Testing a local energy with a kink for a linear-plus-cubic potential on the line

A particle on the line has H = −d²/dx² + V with V = 9|x|³ − |x| (ħ²/2m = 1). E₀ is its lowest energy. It is claimed that ξ = exp(2|x| − 51x²/20) has Hξ/ξ ≥ C = 11/10 for x ≠ 0, and hence that E₀ ≥ C. Check the argument and its conclusion.

Bounds are rounded outwards (lower ones down, upper ones up). Gaps and percentages come from the rounded numbers as printed.

The ground state has no node, so work among even states. By symmetry all formulas are written for x > 0.

With W = −ξ′/ξ = 51x/10 − 2 and U = V + W′ − W²,
  W′ = 51/10 and W² = 2601x²/100 − 102x/5 + 4
  U = 9x³ − 2601x²/100 + 97x/5 + 11/10
  U − 11/10 = 9x³ − 2601x²/100 + 97x/5 = 9x(x − 289/200)² + 24311x/40000 ≥ 0
so the premise is right. But W jumps from 2 to −2 at the origin, which adds −4δ(x) to U. The argument proves only H + 4δ(x) ≥ 11/10.

For real W(x), integrating ‖ψ′ + Wψ‖² by parts gives H = A†A + U, with A = d/dx + W and U = V + W′ − W² (W(0) = 0 leaves no boundary term). As A†A ≥ 0, E₀ ≥ inf U, and a number lies under U if the difference can be written with no negative term. With W = ax, U = 9x³ − a²x² − x + a, and inf U is largest near a = 2.29. For W = 2x,
  W′ = 2 and W² = 4x²
  U = 9x³ − 4x² − x + 2
  U − 3/2 = 9x³ − 4x² − x + 1/2 = 9x(x − 1/3)² + 2(x − 1/2)² ≥ 0
so E₀ ≥ 3/2 = 1.5. That exceeds C, so the conclusion happens to be true.

Upper bound. The mean energy of any trial state is at least E₀. The state ψ = e^(−a²x²/2) has ⟨xⁿ⁺²⟩/⟨xⁿ⟩ = (n + 1)/(2a²) and ⟨x⟩ = 1/(√π·a), and kinetic energy a²/2. So ⟨H⟩ = a²/2 + 9/(√π·a³) − 1/(√π·a), which has a minimum near a = 1.69, and a = 5/3 gives E₀ ≤ 25/18 + 243/(125√π) − 3/(5√π) < 2.148.

So 1.500 ≤ E₀ ≤ 2.148, a gap of 29% of the zero-point energy (2.25). Numerically (uncertified) E₀ ≈ 2.1263. On the same scale the lower bound misses it by 28%, and the upper by 0.96%. C = 1.1 lies below the numerical E₀ by 46% of that scale.